Lowest level of a dodecomino with repulsive walls

A B · · · ·
· C D · · ·
· E F G H I
J K L · · ·

In the union of these 12 unit squares, a particle has the energy ∫|∇ψ|² + ∮αψ², so that ∂ψ/∂n + αψ = 0 on the boundary. Here α = 0.5 on every wall. Bound the lowest eigenvalue λ, in the continuum. Where is the coarse lower bound's slack?

Bounds are rounded outwards (lower ones down, upper ones up). Gaps come from the printed bounds.

A constant ψ gives λ ≤ (0.5×22)/12 = 11/12. Along a straight run of squares, the energy per unit probability is at least the lowest level of an interval with the same length and end coefficients.

direction | runs | length | α at the ends | level ≥
along x | AB, CD | 2 | 0.5, 0.5 | 0.4267
along x | EFGHI | 5 | 0.5, 0.5 | 0.1386
along x | JKL | 3 | 0.5, 0.5 | 0.2644
along y | A, G, H, I, J | 1 | 0.5, 0.5 | 0.9219
along y | BCEK | 4 | 0.5, 0.5 | 0.1850
along y | DFL | 3 | 0.5, 0.5 | 0.2644

No square's two runs are cheaper than E's, so slicing gives λ ≥ 0.3236.

From above, try a piecewise bilinear ψ with these corner values:

 6  9  7  ·  ·  ·  ·
 6 11 13 11  ·  ·  ·
 · 15 19 15  9  5  3
 8 14 19 15  9  5  3
 8 12 14 11  ·  ·  ·

Summed over A to L, ∫|∇ψ|² = (106 + 112 + 208 + 208 + 124 + 96 + 216 + 96 + 24 + 160 + 156 + 196)/6 = 851/3 and ∫ψ² = (2356 + 3652 + 7672 + 7672 + 10162 + 10452 + 5292 + 1812 + 588 + 4048 + 7908 + 7930)/36 = 17386/9. The integral of ψ² is 6757/3 where α = 0.5. So λ ≤ 25377/34772 ≤ 0.7299.

Hersch's method gives each shared edge its own number p, and adds p∫ψ² over that edge to the energy on one side and −p∫ψ² on the other, which changes nothing in total. Each square then separates into intervals with these Robin coefficients at their ends (α at walls), and λ is at least the lowest square's level. The table gives each interval's two coefficients and its ground state, with rounded constants and coordinates measured within the square, and adds up the exact levels, each rounded down.

square | x ends: ground state | y ends: ground state | level ≥
A | (0.5, −0.491): sinh(0.486x + 2.1) | (0.5, 0.5): cos(0.960y − 0.48) | −0.2359 + 0.9219 = 0.6860
B | (0.491, 0.5): cos(0.956x − 0.47) | (−0.486, 0.5): sinh(0.477(1−y) + 1.9) | 0.9143 − 0.2280 = 0.6863
C | (0.5, 0.002): cos(0.655x − 0.65) | (−0.133, 0.486): cos(0.507y + 0.26) | 0.4290 + 0.2575 = 0.6865
D | (−0.002, 0.5): cos(0.652x + 0.0031) | (−0.137, 0.5): cos(0.512y + 0.26) | 0.4244 + 0.2622 = 0.6866
E | (0.5, 0): cos(0.653(1−x)) | (0.133, 0.133): cos(0.510y − 0.26) | 0.4267 + 0.2602 = 0.6869
F | (0, 0.486): cos(0.645x) | (0.139, 0.137): cos(0.519y − 0.26) | 0.4165 + 0.2697 = 0.6862
G | (−0.486, 0.487): sinh(0.485(1−x) + 3.2) | (0.5, 0.5): cos(0.960y − 0.48) | −0.2357 + 0.9219 = 0.6862
H | (−0.487, 0.491): sinh(0.485(1−x) + 2.5) | (0.5, 0.5): cos(0.960y − 0.48) | −0.2349 + 0.9219 = 0.6870
I | (−0.491, 0.5): sinh(0.486(1−x) + 2.1) | (0.5, 0.5): cos(0.960y − 0.48) | −0.2359 + 0.9219 = 0.6860
J | (0.5, −0.491): sinh(0.486x + 2.1) | (0.5, 0.5): cos(0.960y − 0.48) | −0.2359 + 0.9219 = 0.6860
K | (0.491, 0): cos(0.648(1−x)) | (0.5, −0.133): cos(0.517y − 0.77) | 0.4202 + 0.2672 = 0.6874
L | (0, 0.5): cos(0.653x) | (0.5, −0.139): cos(0.510y − 0.78) | 0.4267 + 0.2596 = 0.6863

Hence λ ≥ 0.6860, set by A, I and J. Subdividing tightens this. Each row below uses the optimal p on its grid for the lower bound, and Rayleigh–Ritz with piecewise biquadratic functions for the upper one. Graded parts grow as 1:3:5:… from both ends.

parts per side | numbers p | functions | lower | upper | gap/upper | time
1 | 13 | 71 | 0.6866 | 0.6915 | 0.71% | 20 ms
2 equal | 74 | 237 | 0.6886 | 0.6909 | 0.33% | 30 ms
4 graded | 340 | 857 | 0.68989 | 0.69052 | 0.091% | 40 ms
8 graded | 1448 | 3249 | 0.69029 | 0.69047 | 0.026% | 0.1 s
16 graded | 5968 | 12641 | 0.690411 | 0.690454 | 0.0062% | 0.6 s

With undivided squares, the best p makes all 12 levels equal, and their Lagrange multipliers act as probabilities. On the best trial state the 12 inequalities have a total slack of 0.690454 − 0.6866 ≈ 0.0039. The shares, uncertified, are:

square | multiplier | trial probability | slack
F | 15.1% | 15.1% | 2.8%
E | 15.0% | 14.9% | 1.9%
K | 11.5% | 11.6% | 11.0%
L | 11.5% | 11.5% | 0.3%
C | 11.5% | 11.4% | 4.8%
D | 11.5% | 11.3% | 1.1%
G | 7.0% | 7.1% | 4.0%
J | 5.3% | 5.5% | 20.8%
B | 5.1% | 5.2% | 28.4%
A | 2.8% | 2.7% | 24.9%
H | 2.7% | 2.7% | <0.1%
I | 1.0% | 1.0% | <0.1%